Three-photon Rabi model with a Kerr term: second level of a sector

A doublet (σz = ±1, σ₊ = σ₋† = |↑⟩⟨↓|) couples to an untruncated oscillator a. In units of a's quantum,
H = a†a + 0.5σz + 0.5a†²a² + 0.15(a³ + a†³)(σ₊ + σ₋).
Enclose the second-lowest eigenvalue E among the states that H connects to |0,↓⟩ (no quanta).

Bounds are rounded outwards (lower ones down, upper ones up). Gaps and percentage errors come from the printed numbers.

a³σ₊ annihilates |0,↓⟩, and a†³σ₊ and a†³σ₋ alternately generate |0,↓⟩, |3,↑⟩, |6,↓⟩, |9,↑⟩, |12,↓⟩, …. In this chain d(n) = ⟨n|H|n⟩ and β(n) = ⟨n−1|H|n⟩², counting sites from 0.
|6j,↓⟩: d(2j) = 6j − 0.5 + 0.5(6j)(6j−1) = 18j² + 3j − 0.5, β(2j) = 0.0225(6j)(6j−1)(6j−2).
|6j+3,↑⟩: d(2j+1) = (6j+3) + 0.5 + 0.5(6j+3)(6j+2) = 18j² + 21j + 6.5, β(2j+1) = 0.0225(6j+3)(6j+2)(6j+1).
Thus d = −0.5, 6.5, 20.5, 45.5, 77.5, 120.5, 170.5, 231.5, … and β = 0, 0.135, 2.7, 11.34, 29.7, 61.425, 110.16, 179.55, ….

For any weight q > 0, a link can lower the energy by at most qψ(n)² + (β/q)ψ(n−1)², by a completed square. So H ≥ diag R, with R(n) = d(n) − q(n) − β(n+1)/q(n+1) and q(0) = 0. For the tail, q(2j) = 0.4(6j)(6j−1) and q(2j+1) = 0.4(6j+3)(6j+2) give
R(2j) = 18j² + 3j − 0.5 − 0.4(6j)(6j−1) − 0.05625(6j+1) = 3.6j² + 5.0625j − 0.55625,
R(2j+1) = 18j² + 21j + 6.5 − 0.4(6j+3)(6j+2) − 0.05625(6j+4) = 3.6j² + 8.6625j + 3.875.
Beyond site 4, R(n) ≥ R(5) = 35.6 ≥ x = 6.324, so there the pivots of H − x, eliminated inwards by p(n) = d(n) − x − β(n+1)/p(n+1), are at least q(n). From q(5) = 84, rounding down:
p(4): 71.176 − 61.425/84 → 70.444
p(3): 39.176 − 29.7/70.444 → 38.754
p(2): 14.176 − 11.34/38.754 → 13.883
p(1): 0.176 − 2.7/13.883 → −0.019
p(0): −6.824 + 0.135/0.019 → 0.281
With one negative pivot, Sylvester's law of inertia allows at most one level below x, so E ≥ 6.324.

Cutting the chain after site 4 can only raise each level (Ritz). At x = 6.326, rounding up:
p(4): 71.174 → 71.174
p(3): 39.174 − 29.7/71.174 → 38.757
p(2): 14.174 − 11.34/38.757 → 13.882
p(1): 0.174 − 2.7/13.882 → −0.02
p(0): −6.826 + 0.135/0.02 → −0.076
Two are negative, so E < 6.326.

Likewise, with more digits and enough sites to converge, for levels 1 to 3:
level | uncoupled | lower | upper
1 | −0.5 | −0.5196 | −0.5195
2 | 6.5 | 6.3252 | 6.3253
3 | 20.5 | 20.2382 | 20.2383
Levels 1 and 2 stay at least 6.84 apart.

Levels 1 to 3 have the mean spacing D ≈ 10.4. Each row is a separate certificate, whose pivots keep more digits than the worked ones.
last site kept | lower (pivots) | upper (chain cut there) | gap/D | time
1 | 6.29 | 6.52 | 0.022 | 5 ms
2 | 6.3238 | 6.3293 | 5.3e-4 | 4 ms
3 | 6.325269 | 6.325328 | 5.7e-6 | 5 ms
4 | 6.32528424 | 6.32528470 | 4.4e-8 | 5 ms
5 | 6.3252843602 | 6.3252843630 | 2.7e-10 | 5 ms

The uncertified eigenvector's largest weight is 98% on |3,↑⟩, with ⟨a†a⟩ ≈ 3.03 and ⟨σz⟩ ≈ 0.967. Second-order perturbation theory about site 1 gives 6.5 + 0.135/7 − 2.7/14 ≈ 6.3264, which is too high by 0.011% of D.